Where Temple's bound loses for ¹Σ⁺, ³Σ⁺, ³Π and ¹Π in BeHe⁴⁺ at R = 3 bohr

Two electrons move in the continuum around fixed nuclei: Be and He are a distance R apart, where R = 3. In atomic units Ĥ = h₁ + h₂ + 1/r₁₂, with h = −∇²/2 − 4/r_Be − 2/r_He. Energies omit the nuclear repulsion, 8/3 ≈ 2.667. The point group is C∞v, of whose rotations about the z axis only multiples of 45° are used to sort the states. In each of the sectors ¹Σ⁺ (totally symmetric), ³Σ⁺, ³Π (transforming like x) and ¹Π, the levels are E₀ ≤ E₁ ≤ …, with each multiplet counted once. How is a trial function's residual spread over kinetic energy, and what does weighting it gain?

Bounds are rounded outwards (lower ones and ρ down, upper ones up), and gaps and percentages come from the printed numbers. Gaps, w and w·m are rounded up, and shares of ‖r‖² down.

Certified lower bounds on the levels of h include −8.668 (1σ), −3.384 (2σ), −2.793 (3σ), −2.653 (1π), −2.531 (4σ), −1.762 (2π) and −1.356 (3π). Their sums bound the levels of Ĥ, as the repulsion is positive. Bazley's projection, 1/r₁₂ ≥ (Q r₁₂ Q)⁻¹ with Q spanned by the pairs of 36 orbitals, restores part of it:

sector | some low configurations without repulsion | Bazley's E₀ ≥ | Bazley's E₁ ≥
¹Σ⁺ | (1σ)² −17.336, 1σ 2σ −12.052, 1σ 3σ −11.461 | −15.138 | −11.689
³Σ⁺ | 1σ 2σ −12.052, 1σ 3σ −11.461, 1σ 4σ −11.199 | −11.690 | −10.729
³Π | 1σ 1π −11.321, 1σ 2π −10.430, 1σ 3π −10.024 | −10.504 | −10.024
¹Π | 1σ 1π −11.321, 1σ 2π −10.430, 1σ 3π −10.024 | −10.450 | −10.010

For a normalized ψ of K symmetrized correlated Gaussians, λ = ⟨Ĥ⟩ is an upper bound and r = (Ĥ − λ)ψ is the residual. If λ < ρ ≤ E₁, then (Ĥ − E₀)(Ĥ − ρ) ≥ 0, which gives Temple's E₀ ≥ λ − ‖r‖²/(ρ − λ). Even with half its kinetic energy, h is certified to stay above −18.5. So with T the electrons' kinetic energy and any s > 0, Ĥ + c ≥ (T + s)/2 for c = 37 + s/2. Dividing the product by Ĥ + c discounts the residual's short wavelengths, and gives the weighted bound E₀ ≥ λ − μ(ρ + c)/(ρ − λ) for a certified μ ≥ 2⟨r|(T + s)⁻¹|r⟩. Both norms are rounded up far enough to cover the rounding of λ.

Both norms come from m(t) = ⟨r|exp(−tT)|r⟩, in which kinetic energies above about 1/t are damped: ‖r‖² = m(0), and μ must be at least 2∫exp(−st)m(t)dt over t > 0. That integrand is convex, so trapezoids overestimate it, and any μ ≥ Σ w·m will do. The weight w is exp(−st) times the lengths of the intervals beside t, with 2/s for the unbounded one. Each sector's first table has m for several bases, and that sum for the largest, all rounded up. Its second compares some smaller bases' gaps with their error, estimated by the height δ of their λ above the best one.

¹Σ⁺ has ρ = −11.689, s = 10 and c = 42:

t | m, K = 8 | m, K = 32 | m, K = 128 | w | w·m
0 | 39.5 | 4.44 | 1.14 | 5.00×10⁻⁸ | 5.70×10⁻⁸
5×10⁻⁸ | not computed | not computed | 0.321 | 2.00×10⁻⁷ | 6.42×10⁻⁸
2×10⁻⁷ | not computed | not computed | 0.0791 | 9.50×10⁻⁷ | 7.52×10⁻⁸
1×10⁻⁶ | not computed | 1.12 | 0.00805 | 4.80×10⁻⁶ | 3.87×10⁻⁸
5×10⁻⁶ | not computed | 0.301 | 0.000946 | 1.90×10⁻⁵ | 1.80×10⁻⁸
2×10⁻⁵ | 21.4 | 0.118 | 0.000294 | 9.50×10⁻⁵ | 2.80×10⁻⁸
0.0001 | 9.25 | 0.0350 | 0.000115 | 0.000480 | 5.52×10⁻⁸
0.0005 | 2.09 | 0.00747 | 4.30×10⁻⁵ | 0.00190 | 8.17×10⁻⁸
0.002 | 0.608 | 0.00183 | 1.21×10⁻⁵ | 0.00932 | 1.13×10⁻⁷
0.01 | 0.0983 | 0.000341 | 1.92×10⁻⁶ | 0.0435 | 8.36×10⁻⁸
0.05 | 0.0138 | 6.34×10⁻⁵ | 1.48×10⁻⁷ | 0.116 | 1.72×10⁻⁸
0.2 | 0.00228 | 1.38×10⁻⁵ | 1.65×10⁻⁸ | 0.0474 | 7.83×10⁻¹⁰

The sum is at most 6.33×10⁻⁷. With μ = 6.33×10⁻⁷ and λ = −14.99025746 the gap is 6.33×10⁻⁷·30.311/3.30125746 ≤ 0.00000582, against Temple's 1.14/3.30125746 ≤ 0.346. So E₀ ∈ [−14.99026328, −14.99025746].

K | λ | δ | ‖r‖² | μ | Temple gap/δ | weighted gap/δ
1 | −13.588 | 1.40 | 135 | 2.50 | 51 | 29
2 | −14.653 | 0.337 | 119 | 0.709 | 119 | 22
4 | −14.913 | 0.0773 | 74.9 | 0.175 | 301 | 21
32 | −14.990218 | 3.95×10⁻⁵ | 4.44 | 9.76×10⁻⁵ | 34050 | 23

³Σ⁺ has ρ = −10.729, s = 10 and c = 42:

t | m, K = 8 | m, K = 32 | m, K = 128 | w | w·m
0 | 34.5 | 7.73 | 1.17 | 2.00×10⁻⁷ | 2.34×10⁻⁷
2×10⁻⁷ | not computed | not computed | 0.274 | 1.00×10⁻⁶ | 2.74×10⁻⁷
1×10⁻⁶ | not computed | not computed | 0.0634 | 4.80×10⁻⁶ | 3.05×10⁻⁷
5×10⁻⁶ | not computed | not computed | 0.0144 | 1.90×10⁻⁵ | 2.74×10⁻⁷
2×10⁻⁵ | not computed | 1.10 | 0.00447 | 9.50×10⁻⁵ | 4.25×10⁻⁷
0.0001 | 14.1 | 0.319 | 0.00111 | 0.000480 | 5.33×10⁻⁷
0.0005 | 5.27 | 0.0824 | 0.000295 | 0.00190 | 5.61×10⁻⁷
0.002 | 2.04 | 0.0240 | 8.52×10⁻⁵ | 0.00932 | 7.95×10⁻⁷
0.01 | 0.380 | 0.00465 | 1.83×10⁻⁵ | 0.0435 | 7.97×10⁻⁷
0.05 | 0.0529 | 0.000949 | 3.07×10⁻⁶ | 0.116 | 3.57×10⁻⁷
0.2 | 0.0121 | 0.000187 | 5.21×10⁻⁷ | 0.0474 | 2.47×10⁻⁸

The sum is at most 4.58×10⁻⁶. With μ = 4.58×10⁻⁶ and λ = −11.687882 the gap is 4.58×10⁻⁶·31.271/0.958882 ≤ 0.000150, against Temple's 1.17/0.958882 ≤ 1.23. So E₀ ∈ [−11.688032, −11.687882].

K | λ | δ | ‖r‖² | μ | Temple gap/δ | weighted gap/δ
2 | −11.148 | 0.540 | 77.7 | 0.729 | 343 | 101
4 | −11.536 | 0.152 | 56.5 | 0.242 | 461 | 62
8 | −11.654 | 0.0339 | 34.5 | 0.0626 | 1100 | 62
16 | −11.6829 | 0.00498 | 16.8 | 0.00853 | 3537 | 56

³Π has ρ = −10.024, s = 10 and c = 42 (its Gaussians also reach ³Φ, which Bazley's bound puts above −9.848):

t | m, K = 16 | m, K = 64 | m, K = 256 | w | w·m
0 | 13.8 | 2.41 | 1.67 | 1.00×10⁻⁶ | 1.67×10⁻⁶
1×10⁻⁶ | not computed | not computed | 0.195 | 5.00×10⁻⁶ | 9.75×10⁻⁷
5×10⁻⁶ | not computed | 0.170 | 0.0291 | 1.90×10⁻⁵ | 5.53×10⁻⁷
2×10⁻⁵ | 4.61 | 0.0592 | 0.00845 | 9.50×10⁻⁵ | 8.03×10⁻⁷
0.0001 | 1.39 | 0.0194 | 0.00222 | 0.000480 | 1.07×10⁻⁶
0.0005 | 0.393 | 0.00700 | 0.000808 | 0.00190 | 1.54×10⁻⁶
0.002 | 0.119 | 0.00298 | 0.000341 | 0.00932 | 3.18×10⁻⁶
0.01 | 0.0308 | 0.000962 | 9.62×10⁻⁵ | 0.0435 | 4.19×10⁻⁶
0.05 | 0.00698 | 0.000201 | 1.84×10⁻⁵ | 0.116 | 2.14×10⁻⁶
0.2 | 0.00117 | 4.05×10⁻⁵ | 2.90×10⁻⁶ | 0.0474 | 1.38×10⁻⁷

The sum is at most 1.63×10⁻⁵. With μ = 1.63×10⁻⁵ and λ = −10.49639 the gap is 1.63×10⁻⁵·31.976/0.47239 ≤ 0.00111, against Temple's 1.67/0.47239 ≤ 3.54. So E₀ ∈ [−10.49750, −10.49639].

K | λ | δ | ‖r‖² | μ | Temple gap/δ | weighted gap/δ
2 | −10.153 | 0.343 | 72.3 | 0.530 | 1634 | 383
4 | −10.399 | 0.0974 | 52.2 | 0.155 | 1429 | 136
8 | −10.476 | 0.0204 | 30.5 | 0.0299 | 3308 | 104

¹Π has ρ = −10.01, s = 10 and c = 42 (its Gaussians also reach ¹Φ, which Bazley's bound puts above −9.848):

t | m, K = 16 | m, K = 64 | m, K = 256 | w | w·m
0 | 16.6 | 3.47 | 1.21 | 1.00×10⁻⁶ | 1.21×10⁻⁶
1×10⁻⁶ | not computed | not computed | 0.0574 | 5.00×10⁻⁶ | 2.87×10⁻⁷
5×10⁻⁶ | not computed | 0.403 | 0.0138 | 1.90×10⁻⁵ | 2.63×10⁻⁷
2×10⁻⁵ | 6.71 | 0.140 | 0.00465 | 9.50×10⁻⁵ | 4.42×10⁻⁷
0.0001 | 2.20 | 0.0367 | 0.00166 | 0.000480 | 7.97×10⁻⁷
0.0005 | 0.639 | 0.0112 | 0.000668 | 0.00190 | 1.27×10⁻⁶
0.002 | 0.258 | 0.00364 | 0.000291 | 0.00932 | 2.72×10⁻⁶
0.01 | 0.0560 | 0.000880 | 8.03×10⁻⁵ | 0.0435 | 3.50×10⁻⁶
0.05 | 0.00979 | 0.000171 | 1.47×10⁻⁵ | 0.116 | 1.71×10⁻⁶
0.2 | 0.00232 | 3.56×10⁻⁵ | 2.74×10⁻⁶ | 0.0474 | 1.30×10⁻⁷

The sum is at most 1.24×10⁻⁵. With μ = 1.24×10⁻⁵ and λ = −10.434680 the gap is 1.24×10⁻⁵·31.99/0.424680 ≤ 0.000935, against Temple's 1.21/0.424680 ≤ 2.85. So E₀ ∈ [−10.435615, −10.434680].

K | λ | δ | ‖r‖² | μ | Temple gap/δ | weighted gap/δ
2 | −10.111 | 0.324 | 73.3 | 0.520 | 2240 | 508
4 | −10.342 | 0.0927 | 52.2 | 0.147 | 1696 | 153
8 | −10.411 | 0.0237 | 24.2 | 0.0226 | 2546 | 76

At most 2.72 m(t) of ‖r‖² can lie at kinetic energies T < 1/t, so the rest lies higher. That share is shown for the largest basis, using a lower bound on its ‖r‖². The table also gives the factors by which the error and the two norms fall as K grows, and the enclosure's width relative to the ionization energy (the ion's ground energy, from a separate trial function, less this level's upper bound: −8.667 + 14.990 = 6.323 for ¹Σ⁺, −8.667 + 11.687 = 3.020 for ³Σ⁺, −8.667 + 10.496 = 1.829 for ³Π, −8.667 + 10.434 = 1.767 for ¹Π).

sector | share of ‖r‖² | K | δ falls by | μ by | ‖r‖² by | width | seconds for the largest basis
¹Σ⁺ | 1 − 2.72·0.0791/1.12 ≥ 80% at T > 5000000 | 2 → 32 | 8532 | 7264 | 27 | 0.000092% | 13
³Σ⁺ | 1 − 2.72·0.0634/1.16 ≥ 85% at T > 1000000 | 4 → 16 | 31 | 28 | 3.4 | 0.0050% | 11
³Π | 1 − 2.72·0.0291/1.66 ≥ 95% at T > 200000 | 2 → 8 | 17 | 18 | 2.4 | 0.061% | 42
¹Π | 1 − 2.72·0.0574/1.20 ≥ 86% at T > 1000000 | 2 → 8 | 14 | 23 | 3.0 | 0.053% | 57